Blume–Emery–Griffiths model on the trellis lattice, with J₁, J₂, J₂′, J₃, K₁ and D

The infinite trellis lattice has sites (0,0), (0,1), repeated with periods (2,0) and (1,2), with metric R² = x² + 3y². Each site has a spin S = 0 or ±1, and H = Σ J SᵢSⱼ + Σ K Sᵢ²Sⱼ² + Σ D Sᵢ², counting each pair once, with couplings labelled by symmetry class.

class | R² | example | pairs per site
1 | 3 | (0,0) to (0,1) | 1/2
2 | 4 | (1,−1) to (0,0) | 1
2′ | 4 | (0,0) to (2,0) | 1
3 | 7 | (0,0) to (2,1) | 1

Bound the ground-state energy per site, E₀, for (J₁, J₂, J₂′, J₃, K₁, D) = (5, −5, 4, 1, −1, 6), (−10, 7, −3, 5, 11, 4), (5, 2, 3, 1, 5, 1) and (5, 3, 1, −1, 5, 2).

With spatial averages Q = ⟨S²⟩, C = ⟨SᵢSⱼ⟩ and X = ⟨Sᵢ²Sⱼ²⟩, the energy per site is E = (1/2)J₁C₁ + J₂C₂ + J₂′C₂′ + J₃C₃ + (1/2)K₁X₁ + DQ. An inequality that holds in every state of a small cluster can be averaged over all the cluster's symmetry images. That makes it a linear constraint on these moments in any configuration, periodic or not. Below, a, b, c, … are the values on a cluster's sites, in order, and brackets give the classes of their pairs. Each step adds a constraint that the last optimum violates, and minimizes E again. The steps were picked from a wider search, with the final certificate known.

For (5, −5, 4, 1, −1, 6), E = 6Q + (5/2)C₁ − 5C₂ + 4C₂′ + C₃ − (1/2)X₁. Term by term, E ≥ −13 at the moments (Q, C₁, C₂, C₂′, C₃, X₁) = (0, −1, 1, −1, −1, 1).
On the pair a (1,−1), b (0,0) [in class 2], the integer N = b−a has ⟨N⟩ = 0 and ⟨N²⟩ = 2Q − 2C₂, so N(N−1) ≥ 0 gives L₁ = Q − C₂ ≥ 0. It was −1 at the last optimum; now linear programming gives E ≥ −8 at (0, −1, 0, −1, −1, 1).
On (0,0), (2,0) [in class 2′], a² + b² + 2ab ≥ 0 in all 3² states, so L₂ = Q + C₂′ ≥ 0. It was −1; now E ≥ −7 at (1, −1, 1, −1, −1, 1).
On the equilateral triangle a (1,−1), b (0,0), c (2,0) [ab, ac in class 2; bc in 2′], (2a−b−c)(2a−b−c−1) ≥ 0 gives L₃ = 3Q − 4C₂ + C₂′ ≥ 0. It was −2; now E ≥ −9/2 at (1, −1, 1/2, −1, −1, 1).
On (0,0), (2,0), (0,1) [ac in 1; ab in 2′; bc in 3], a² + c² + ab + ac + bc − a²c² ≥ 0 in all 3³ states, so L₄ = 2Q + C₁ + C₂′ + C₃ − X₁ ≥ 0. It was −2; now E ≥ −3 at (1, −1, 1/2, −1, 0, 0).
On (0,0), (0,1) [in class 1], ab + a²b² ≥ 0 in all 3² states, so L₅ = C₁ + X₁ ≥ 0. It was −1; now E ≥ −5/2 at (1, −1, 1/2, −1, 1, 1).
On the sites of L₃, b² + c² − ab − ac + 2bc ≥ 0 in all 3³ states, so L₆ = Q − C₂ + C₂′ ≥ 0. It was −1/2; now E ≥ −4/3 at (1, −1, 2/3, −1/3, 1/3, 1).
On the sites of L₃, 2a² + b² + c² − 3ab − 3ac + 2bc ≥ 0 in all 3³ states, so L₇ = 2Q − 3C₂ + C₂′ ≥ 0. It was −1/3; now E ≥ −1 at (2/3, −1, 1/3, −1/3, 1, 1).
On the sites of L₅, a² + b² − 2a²b² ≥ 0 in all 3² states, so L₈ = Q − X₁ ≥ 0. It was −1/3, but (1, −1, 1/2, −1/2, 1/2, 1) still reaches −1.
On the sites of L₃, −ab − ac + bc ≥ −1 in all 3³ states, so L₉ = 1 − 2C₂ + C₂′ ≥ 0. It was −1/2; now E ≥ −2/3 at (2/3, −2/3, 1/3, −1/3, 1/3, 2/3).
The certificate is E + 2/3 = L₄ + (3/2)L₅ + (5/3)L₆ + (2/3)L₇ + L₈ + (2/3)L₉, in which no term is negative. From above, a search of periodic cells suggests S = −1 where 2x + 3y ≡ 0, 5 mod 6; S = +1 for 2, 3; otherwise S = 0 (6-site cell). Per cell SᵢSⱼ sums to −2 over 3, 2 over 6, −2 over 6 and 2 over 6 pairs, which matches the optimum, so E₀ = −2/3.
Relative to the ordering energy (a uniformly random configuration’s energy minus this one’s), 34/9 + 2/3 = 40/9, the gap went 278%, 165%, 143%, 86%, 53%, 41%, 15%, 7.5%, 7.5%, 0, and dropping one constraint reopens it to 30% (L₄), 19% (L₅), 7.5% (L₆), 3.0% (L₇), 7.5% (L₈) or 7.5% (L₉). For general couplings the multipliers are J₃ on L₄, (J₁ − 2J₃)/2 on L₅, (4J₂ + 8J₂′ + K₁ + 2D − J₁ − 8J₃)/6 on L₆, (4J₃ + K₁ + 2D − J₁ − 2J₂ − 4J₂′)/6 on L₇, (J₁ − 4J₃ − K₁)/2 on L₈ and (J₁ − J₂ + J₂′ − J₃ − K₁ − 2D)/3 on L₉. Varying J₃ alone, the proof holds for 0 ≤ J₃ ≤ 3/2. Below 0 the structure is beaten by S = −1 where 2x − y ≡ 0, 3 mod 8; otherwise S = +1 (4-site cell), with moments (1, −1, 0, −1, 1, 1).

For (−10, 7, −3, 5, 11, 4), E = 4Q − 5C₁ + 7C₂ − 3C₂′ + 5C₃ + (11/2)X₁. With L₁ to L₉, E ≥ −20 at (0, 1, −1, 1, −1, 0).
On the sites of L₅, (a−b)(a−b−1) ≥ 0 gives L₁₀ = Q − C₁ ≥ 0. It was −1; now E ≥ −16 at (1, 1, −1, 1, −1, 0).
On the sites of L₅, −ab + a²b² ≥ 0 in all 3² states, so L₁₁ = −C₁ + X₁ ≥ 0. It was −1; now E ≥ −15 at (0, 0, −1, 1, −1, 0).
On the sites of L₂, (a−b)(a−b−1) ≥ 0 gives L₁₂ = Q − C₂′ ≥ 0. It was −1; now E ≥ −35/3 at (1/3, 0, −1, 1/3, −1, 0).
On the sites of L₁, a² + b² + 2ab ≥ 0 in all 3² states, so L₁₃ = Q + C₂ ≥ 0. It was −2/3; now E ≥ −11 at (1, 0, −1, 1, −1, 0).
On the sites of L₅, −a² − b² + a²b² ≥ −1 in all 3² states, so L₁₄ = 1 − 2Q + X₁ ≥ 0. It was −1; now E ≥ −21/2 at (1, 1, −1, 1, −1, 1).
On the rectangle a (0,0), b (2,0), c (0,1), d (2,1) [ac, bd in 1; ab, cd in 2′; ad, bc in 3], N = b+c−a−d has ⟨N⟩ = 0 and ⟨N²⟩ = 4Q − 4C₁ − 4C₂′ + 4C₃, so N(N−1) ≥ 0 gives L₁₅ = Q − C₁ − C₂′ + C₃ ≥ 0. It was −2; now E ≥ −9/2 at (1/2, 0, −1/2, −1/4, −3/4, 0).
On the sites of L₃, 2a² + b² + c² + 3ab + 3ac + 2bc ≥ 0 in all 3³ states, so L₁₆ = 2Q + 3C₂ + C₂′ ≥ 0. It was −3/4; now E ≥ −3 at (1/2, 0, −1/2, 1/2, 0, 0).
The certificate is E + 3 = (1/3)L₁₂ + 3L₁₄ + 5L₁₅ + (7/3)L₁₆ + (5/2)X₁. Take S = −1 where y ≡ 1 mod 4; S = +1 for 2; otherwise S = 0 (4-site cell). Per cell SᵢSⱼ sums to 0 over 2, −2 over 4, 2 over 4 and 0 over 4 pairs, which matches the optimum, so E₀ = −3.
Relative to the ordering energy, 46/9 + 3 = 73/9, the gap went 210%, 160%, 148%, 107%, 99%, 92%, 18%, 0, and dropping one constraint reopens it to 37% (L₁₄), 92% (L₁₅) or 18% (L₁₆). Dropping just L₁₂ costs nothing. The simpler choice of S = −1 where y ≡ 0 mod 2; otherwise S = +1 (2-site cell) has moments (1, −1, −1, 1, −1, 1), so the certificate's nonzero term is X₁ = 1, and it lies (5/2)·1 = 5/2 above the lower bound.

For (5, 2, 3, 1, 5, 1), E = Q + (5/2)C₁ + 2C₂ + 3C₂′ + C₃ + (5/2)X₁. With L₁ to L₁₆, E ≥ −11/6 at (1/2, 0, −1/6, −1/2, −1/2, 0).
On the sites of L₃, b² + c² + ab + ac + 2bc ≥ 0 in all 3³ states, so L₁₇ = Q + C₂ + C₂′ ≥ 0. It was −1/6; now E ≥ −3/2 at (1/2, 0, −1/4, −1/4, −3/4, 0).
On the sites of L₄, 2b² + 2ab + ac + 2bc + a²c² ≥ 0 in all 3³ states, so L₁₈ = 2Q + C₁ + 2C₂′ + 2C₃ + X₁ ≥ 0. It was −1; now E ≥ −4/3 at (2/3, −1/3, −1/3, −1/3, −1/3, 1/3).
On the rectangle a (0,0), b (2,0), c (0,1), d (2,1), add these lines, whose means follow the arrows:
  a² + b² + c² + d² → 4Q
  2(ac + bd) → 4C₁
  2(ab + cd) → 4C₂′
  2(ad + bc) → 4C₃
Over 3⁴ states the least sum is 0, so L₁₉ = Q + C₁ + C₂′ + C₃ ≥ 0. It was −1/3; now E ≥ −1 at (1/2, 0, −1/4, −1/4, −1/4, 0).
The certificate is E + 1 = (3/2)L₅ + L₁₄ + 2L₁₇ + L₁₉. Take S = −1 where 2x − y ≡ 0, 3 mod 8; otherwise S = +1 (4-site cell). Per cell SᵢSⱼ sums to −2 over 2, 0 over 4, −4 over 4 and 4 over 4 pairs, and the moments are (1, −1, 0, −1, 1, 1), so E₀ = −1.
Relative to the ordering energy, 16/9 + 1 = 25/9, the gap went 30%, 18%, 12%, 0, and dropping one constraint reopens it to 54% (L₅), 36% (L₁₄), 24% (L₁₇) or 12% (L₁₉). The simpler choice of S = 0 everywhere has moments (0, 0, 0, 0, 0, 0), so the certificate's nonzero term is L₁₄ = 1, and it lies 1 above the lower bound.

For (5, 3, 1, −1, 5, 2), E = 2Q + (5/2)C₁ + 3C₂ + C₂′ − C₃ + (5/2)X₁. With L₁ to L₁₉, E ≥ −1 at (0, 0, 0, 0, 1, 0).
On (0,0), (2,1) [in class 3], (a−b)(a−b−1) ≥ 0 gives L₂₀ = Q − C₃ ≥ 0. It was −1, but (1, −1, −1, 1, 1, 1) still reaches −1.
On a (0,0), b (0,1), c (2,1), d (−1,2), e (1,2), add:
  2(c² + e²) + b² + d² → 6Q
  ab → C₁
  7be + 6ce + 4bd → 17C₂
  4bc + 3de → 7C₂′
  −4ac → −4C₃
  3a²b² → 3X₁
  2ad − 2ae → 0, in a further class 5, with R² = 13
Over 3⁵ states the least sum is −4, so L₂₁ = 4 + 6Q + C₁ + 17C₂ + 7C₂′ − 4C₃ + 3X₁ ≥ 0. It was −2; now E ≥ −2/3 at (2/3, −2/3, −2/3, 2/3, 2/3, 2/3).
On the sites of L₁₅, N = b+d−a−c has ⟨N⟩ = 0 and ⟨N²⟩ = 4Q + 4C₁ − 4C₂′ − 4C₃, so N(N−1) ≥ 0 gives L₂₂ = Q + C₁ − C₂′ − C₃ ≥ 0. It was −4/3; now E ≥ −4/9 at (4/9, −2/9, −2/9, −2/9, 4/9, 2/9).
On the sites of L₂₁, add:
  3e² + 2c² + b² + d² → 7Q
  4(be + ce) + 2bd → 10C₂
  2(bc + de) → 4C₂′
  −2ac → −2C₃
  a²b² → X₁
  ad − ae → 0, in class 5
Over 3⁵ states the least sum is 0, so L₂₃ = 7Q + 10C₂ + 4C₂′ − 2C₃ + X₁ ≥ 0. It was −2/3; now E ≥ −16/45 at (28/45, −4/9, −8/45, −4/9, 28/45, 4/9).
On a (0,0), b (0,1), c (2,1), d (1,2), e (1,3), add:
  3c² + 2a² + b² + d² → 7Q
  de → C₁
  4cd + 2bd → 6C₂
  2bc → 2C₂′
  −4ac → −4C₃
  be + ce − 2ad → 0, in class 5
Over 3⁵ states the least sum is 0, so L₂₄ = 7Q + C₁ + 6C₂ + 2C₂′ − 4C₃ ≥ 0. It was −8/15; now E ≥ −1/3 at (2/3, −2/3, −1/3, −1/3, 1/3, 2/3).
The certificate is E + 1/3 = (13/6)L₅ + (1/12)L₁₆ + (1/12)L₂₁ + (1/6)L₂₂ + (1/12)L₂₃ + (1/12)L₂₄. Take S = −1 where x + 3y ≡ 0, 1 mod 6; S = +1 for 3, 4; otherwise S = 0 (12-site cell). Per cell SᵢSⱼ sums to −4 over 6, −4 over 12, −4 over 12 and 4 over 12 pairs, which matches the optimum, so E₀ = −1/3.
Relative to the ordering energy, 22/9 + 1/3 = 25/9, the gap went 24%, 24%, 12%, 4.0%, 0.80%, 0, and dropping one constraint reopens it to 38% (L₅), 6.0% (L₂₁), 6.0% (L₂₂), 1.5% (L₂₃) or 0.80% (L₂₄). Dropping just L₁₆ costs nothing. As C₂′ = −1/3 + (2/3)L₅ + (13/12)L₁₆ + (1/12)L₂₁ − (3/2)L₂₂ − (11/12)L₂₃ + (3/4)L₂₄, any configuration within ε of E₀ has −1/3 − 11ε ≤ C₂′ ≤ −1/3 + 13ε.

The searches whose results were kept took 0.4 s.